Second-order bounds on the dipole moment μ_z of β-propiolactone

β-Propiolactone, C₃H₄O₂, has the SMILES O=C1CCO1, whose order numbers its heavy atoms. The conformer taken has these (x, y, z) in Å and their images under x → −x: O1 (0, −0.14, 2.36), C2 (0, 0.05, 1.18), C3 (0, −0.77, −0.11), C4 (0, 0.61, −0.78), O5 (0, 1.27, 0.53), H on C3 (−0.89, −1.38, −0.25), H on C4 (−0.90, 0.87, −1.35). Ĥ is the Coulomb Hamiltonian of 6 electrons (32 more are frozen) in 10 orbitals: 14a′² 4a″² 15a′² of Hartree–Fock (RHF) in cc-pVDZ, and the span of their 7 most occupied MP2 natural virtuals. Its rounded integrals define a finite-basis problem, not the continuum one. Energies are in Eh, with totals counted from E(RHF) = −265.657 Eh. The Fock levels are 14a′ −0.522 (33% on O5), 4a″ −0.457 (43% on O5), 15a′ −0.444 (60% on O1), 5a″ 0.376 (58% on C2), 16a′ 0.525 (41% on C3), 17a′ 0.577 (36% on C4), 18a′ 0.734, 19a′ 0.885, 20a′ 0.992 and 6a″ 1.131. Percentages are uncertified weights of orbitals on atoms and, below, of vectors in excitations i → a of the RHF determinant (only the largest are listed).

ψ is the lowest of 2528 ¹A′ states (in Cs), and A is the dipole moment μ_z, Σqz over all charges q, about the centre of nuclear charge (in D). Operators are projected on these states. Enclose ⟨A⟩ in ψ with a width quadratic in the error of the trial states φ: configuration interaction truncated by excitation rank. A sharp floor under the second level may be used. Bounds are rounded outwards. Widths are taken from the printed bounds; other table entries, intermediate steps and diagnostics use unrounded values.

As exceptions, shares of the width and ratios quoted in the text come from the printed numbers. The bound s on the sine of φ's angle to ψ is rounded up.

The one-electron matrix of A has the rounded eigenvalues −7.03, −6.3, −3.57, …, 2.57, 3.65, 5.83, and the frozen electrons add 2.28. Filling the unrounded ones from either end with 3 pairs gives A₋ = −31.6 ≤ A ≤ A₊ = 26.4. The second ¹A′ level (77% 4a″ → 5a″), rounded down, is β = 0.508. A verified Cholesky factorization of Ĥ − β plus a rank-one term proves that only ψ lies below it (this step needs the whole matrix, and is not timed below). Let E and a be the means in φ, r = (Ĥ − E)φ, σ = ‖r‖ and f = (A − a)φ. By Temple and Eckart, the sine of φ's angle to ψ is at most s = σ/√(σ² + (β − E)²).

For x ⊥ φ, subtracting [Ĥ, |x⟩⟨φ| − |φ⟩⟨x|] from A leaves ⟨A⟩ unchanged since ψ is an eigenstate (the hypervirial theorem). In φ, the mean becomes a′ = a − 2⟨r, x⟩ and the spread ρ = ‖f − Kx‖, where K is Ĥ − E projected off φ. Splitting ψ along and across φ then puts ⟨A⟩ between a′ ∓ 2sρ + s²(A∓ − a′ ∓ 2σ‖x‖), and solving Kx ≈ f removes the term linear in s.

CISDTQ has E = −0.0499 and σ = 0.008182, so s = 0.008182/√(0.008182² + 0.5579²) ≈ 0.0147. It has a = −4.5358, ‖f‖ = 4.889 and ⟨r, f⟩ = −5.42×10⁻⁵. On f, K has mean 0.90457 and root mean square 0.93423, so the best multiple is x = (0.90457/0.93423²) f = 1.04 f, with ρ = 4.889×√(1 − (0.90457/0.93423)²) ≈ 1.22. With x minimizing ρ among m vectors f, Kf, …:
m | ms | ρ | ‖x‖ | a′ | 2sρ | lower | upper
0 | – | 4.89 | 0 | −4.5358 | 0.143 | −4.69 | −4.38
1 | 30 | 1.22 | 5.07 | −4.5357 | 0.0358 | −4.578 | −4.493
2 | 61 | 0.548 | 5.59 | −4.5357 | 0.0161 | −4.558 | −4.512
4 | 110 | 0.220 | 5.79 | −4.5358 | 0.00646 | −4.549 | −4.522
8 | 170 | 0.0257 | 5.86 | −4.5358 | 0.000755 | −4.543 | −4.528
16 | 260 | 0.000218 | 5.86 | −4.5358 | 6.39×10⁻⁶ | −4.542 | −4.529

At m = 8 the bounds are −4.5358 − 0.000755 − 0.000215×(27.06 + 0.096) and −4.5358 + 0.000755 + 0.000215×(30.94 + 0.096). The two terms in ρ are then 10% of the width, against 92% at m = 0. The last x is 42% 4a″ → 5a″, 20% 14a′ → 17a′ and 13% 15a′ → 18a′, and its largest contributions to a′ − a are 2.3×10⁻⁵ (14a′ 4a″² 15a′² → 5a″² 17a′ 18a′²), 2.0×10⁻⁵ (14a′ 4a″² 15a′² → 5a″² 18a′² 20a′) and 1.8×10⁻⁵ (14a′² 4a″² 15a′ → 5a″² 17a′² 18a′).

Diagonalization gives −4.5358, from which these errors are counted. Each row uses the first m within 15% of its best width, and the last column divides its width by 0.0873, the distance from RHF's −4.4485 to the uncertified true −4.5358 (A₋ or A₊ marks a bound no better than that):
φ | dimension | σ | s | error of a | of the last a′ | width at m = 0 | m used | lower | upper | relative width
RHF | 1 | 0.312 | 0.524 | 0.087 | −0.00054 | 28 | 2 | −14 | 7 | 240
CISD | 136 | 0.0709 | 0.127 | −0.0086 | 2.6×10⁻⁵ | 3.5 | 4 | −5.1 | −3.9 | 14
CISDT | 604 | 0.0502 | 0.0898 | 0.0036 | 0.00037 | 2.3 | 8 | −4.77 | −4.27 | 5.7
CISDTQ | 1528 | 0.00818 | 0.0147 | −4.3×10⁻⁵ | −3.7×10⁻⁷ | 0.31 | 8 | −4.543 | −4.528 | 0.17
CISDTQ5 | 2268 | 0.00300 | 0.00537 | 1.8×10⁻⁵ | 9.2×10⁻⁷ | 0.11 | 16 | −4.5366 | −4.5349 | 0.019

From CISD to CISDTQ5, s falls 24-fold, the plain width 32-fold and the corrected one 710-fold. The RHF value, −4.44855, is first excluded by CISDTQ, and CISDTQ5 proves that correlation in this space lowers ⟨A⟩ by 0.0863 to 0.0881 D. ⟨A⟩ is negative, as CISD is the first to prove. Of the uncertified shift, −0.0873, changes of occupation (chiefly 14a′ −0.013, 4a″ −0.023, 15a′ −0.019, 5a″ +0.020 and 18a′ +0.009) supply 0.0125. The other −0.0998 is off-diagonal, A_pq times the density matrix, with its largest terms from 4a″–5a″ (2×2.10×(−0.0260) ≈ −0.11), 15a′–18a′ (2×1.85×0.0171 ≈ 0.063) and 4a″–6a″ (2×0.875×(−0.0176) ≈ −0.031).